Electrons at fillings 1/4, 2/5 and 4/5 of graphene's N = 2 Landau level, near a stronger dielectric

Spin-polarized electrons on the infinite plane are confined to graphene's N = 2 Landau level, with ν particles per flux quantum. Lengths are in magnetic lengths ℓ, and energies in e²/ℓ. A half-space with 9 times the host's permittivity begins at distance 0.8, which gives each unit charge an image −0.8. The pair potential is v(r) = 1/r − 0.8/√(r² + 2.56), with transform v̂(k) = 2π(1 − 0.8 exp(−1.6k))/k. The level's form factor is F = 1 − (3/4)x + (1/16)x², with x = k². We bound ε, the least interaction energy per particle less the uniform mean field, in this projected model.

Bounds are rounded outwards: lower ones and their terms down, and upper ones (the trial states' energies) up. Gaps and percentages come from the printed numbers.

The guiding centres Rⱼ have a structure factor s = ⟨|Σⱼ exp(ik·Rⱼ)|²⟩/N ≥ 0, averaged over angles and without the mean density's peak. Write x = k² and [f] = ∫s f exp(−x/2) dx. A particle has on average aₘ = 2ν − 2(−1)ᵐ + [Lₘ] ≥ 0 partners of relative angular momentum m, with Laguerre's Lₘ(x). The statistics make aₘ = 0 for even m. Pairs of holes can't be negative in number either, so aₘ ≥ 8 − 4/ν for odd m. With U = (1 − (3/4)x + (1/16)x²)² v̂/(4π), ε = ε₀ + [U]/2, where ε₀ = −½∫U exp(−x/2) dx = −0.211402, rounded down. Since s ≥ 0, any W ≤ U has [W] ≤ [U]. A certificate is a W whose moment the constraints bound from below. Interval arithmetic proves each inequality for all x > 0.

Those are the pair constraints. For three-fermion operators O, ⟨O†O + OO†⟩ ≥ 0 gives matrix conditions on the same unknowns. T2 is for a pair with odd m and a hole with angular momentum j about it, up to some m + j. Its diagonal is aₘ/4 + [ψ] ≥ 1, where ψ = 2(i!/(i + l)!) xˡ Lᵢ⁽ˡ⁾(x)² exp(−x/2), i = min(m, j) and l = |m − j|. T1 is for three particles, up to some total angular momentum, and starts with 3a₁ + a₃ ≥ 16 − 16/(3ν).

ν = 1/4.
W = 0.0695L₀ + 0.0455L₂ + 0.0405L₃ + 0.021L₄ + 0.0031L₅ = 0.1796 − 0.312x + 0.324x²/2 − 0.1555x³/6 + 0.0365x⁴/24 − 0.0031x⁵/120 ≤ U

x | 0.5 | 1 | 1.9 | 4 | 6.6 | 10 | 15.4
U | 0.2153 | 0.0409 | 0.0131 | 0.2418 | 0.2894 | 0.0098 | 2.322
W | 0.0610 | 0.0052 | 0.0130 | 0.2278 | 0.2884 | −0.0321 | 2.303

So [W] = 0.1848 − 0.3592ν + 0.0405a₃ + 0.0031a₅, and ε ≥ −0.21141 + 0.04750 = −0.16391.

ν = 2/5.
W = 0.0652L₀ + 0.0425L₂ + 0.0367L₃ + 0.0184L₄ + 0.0021L₅ = 0.1649 − 0.2792x + 0.284x²/2 − 0.1313x³/6 + 0.0289x⁴/24 − 0.0021x⁵/120 ≤ U

x | 0.5 | 1 | 1.7 | 4 | 7.8 | 10 | 18.4
U | 0.2153 | 0.0409 | 0.0031 | 0.2418 | 0.1946 | 0.0098 | 8.140
W | 0.0581 | 0.0070 | 0.0029 | 0.2099 | 0.1936 | −0.0188 | 7.897

So [W] = 0.1746 − 0.3298ν + 0.0367a₃ + 0.0021a₅, and ε ≥ −0.21141 + 0.02134 = −0.19007.

ν = 4/5.
W = 0.1095L₀ + 0.0266L₁ + 0.0622L₂ + 0.0507L₃ + 0.026L₄ + 0.0052L₅ = 0.2802 − 0.4331x + 0.4223x²/2 − 0.2067x³/6 + 0.052x⁴/24 − 0.0052x⁵/120 ≤ U

x | 0.5 | 1 | 1.5 | 2 | 4 | 5.7 | 10 | 13.8
U | 0.2153 | 0.0409 | 0.0001 | 0.0203 | 0.2418 | 0.3186 | 0.0098 | 0.8751
W | 0.1123 | 0.0259 | 8×10⁻⁶ | 0.0163 | 0.2317 | 0.3183 | −0.0525 | 0.8692

So [W] = 0.02958 + 0.0266(a₁ − 3) + 0.0507(a₃ − 3) + 0.0052(a₅ − 3), and ε ≥ −0.211402 + 0.014790 = −0.196612.

Upper bounds come from Hartree–Fock states. Uniform occupation gives νε₀, and each density wave adds its direct energy less its exchange. Each crystal starts as named and is iterated towards self-consistency, which changes its pattern where marked.

State | ν = 1/4 | ν = 2/5 | ν = 4/5
uniform occupation | −0.0528 | −0.0845 | −0.16912
stripes | −0.1256 (period 5.3) | −0.1514 (period 5.5) | −0.18722 (period 5.4)
triangular Wigner crystal | −0.1355 | −0.1310 | −0.19187 (of holes)
triangular crystal of 2-particle bubbles | −0.1315 | −0.1564 | −0.18583 (of holes)
triangular crystal of 3-particle bubbles | −0.0932 | −0.1484 | −0.18899 (of holes, relaxed to another pattern)
triangular crystal of 4-particle bubbles | −0.0558 | −0.1314 | –

Optimized lower bounds follow, first from the pair constraints up to a given m, and last with one group of them left out.

Constraints | ν = 1/4 | ν = 2/5 | ν = 4/5 | Time
s ≥ 0 alone | −0.2115 | −0.2115 | −0.21141 | –
m ≤ 1 | −0.2115 | −0.2115 | −0.21141 | 0.05 s
m ≤ 3 | −0.1933 | −0.2052 | −0.20566 | 0.06 s
m ≤ 5 | −0.1637 | −0.1898 | −0.19659 | 0.07 s
m ≤ 7 | −0.1637 | −0.1883 | −0.19599 | 0.1 s
m ≤ 11 | −0.1634 | −0.1880 | −0.19598 | 0.09 s
m ≤ 15 | −0.1629 | −0.1877 | −0.19591 | 0.1 s
m ≤ 19 | −0.1628 | −0.1875 | −0.19585 | 0.2 s
pairs and T1 to 15 | −0.1628 | −0.1860 | −0.19585 | 0.3 s
pairs and T2 to 4 | −0.1628 | −0.1875 | −0.19585 | 0.2 s
pairs and T2 to 10 | −0.1604 | −0.1811 | −0.19573 | 0.6 s
pairs and T1 to 15 and T2 to 16 | −0.1559 | −0.1781 | −0.19528 | 1.4 s
m ≤ 19 without the statistics' zeros | −0.1631 | −0.1897 | −0.19591 | –
m ≤ 19 without aₘ ≥ 0 | −0.2093 | −0.2097 | −0.19585 | –
m ≤ 19 without hole pairs | – | – | −0.21082 | –

With gaps relative to the best trial state's gain over uniform occupation:
At ν = 1/4, −0.1559 ≤ ε ≤ −0.1355 (25%); T1 and T2 close 25% of the gap that pairs leave.
At ν = 2/5, −0.1781 ≤ ε ≤ −0.1564 (30%); T1 and T2 close 30% of the gap that pairs leave.
At ν = 4/5, −0.19528 ≤ ε ≤ −0.19187 (15%); T1 and T2 close 14% of the gap that pairs leave.

The first amplitudes at the relaxations' optima are uncertified, and 0 means under 0.0005.

m | 1 | 3 | 5 | 7
pseudopotential Vₘ | 0.161 | 0.147 | 0.0752 | 0.0520
ν = 1/4: aₘ with pair constraints | 0.11 | 0 | 0 | 5.50
with T1 and T2 | 0.24 | 0 | 1.05 | 1.49
in the best trial state | 0.07 | 0.53 | 1.43 | 1.78
ν = 2/5: aₘ with pair constraints | 1.20 | 0 | 1.28 | 5.06
with T1 and T2 | 1.23 | 0.09 | 2.58 | 1.41
in the best trial state | 1.14 | 0.86 | 1.68 | 2.06
ν = 4/5: aₘ with pair constraints | 3.00 | 3.00 | 3.00 | 3.21
with T1 and T2 | 3.00 | 3.00 | 3.05 | 3.40
in the best trial state | 3.00 | 3.04 | 3.18 | 3.35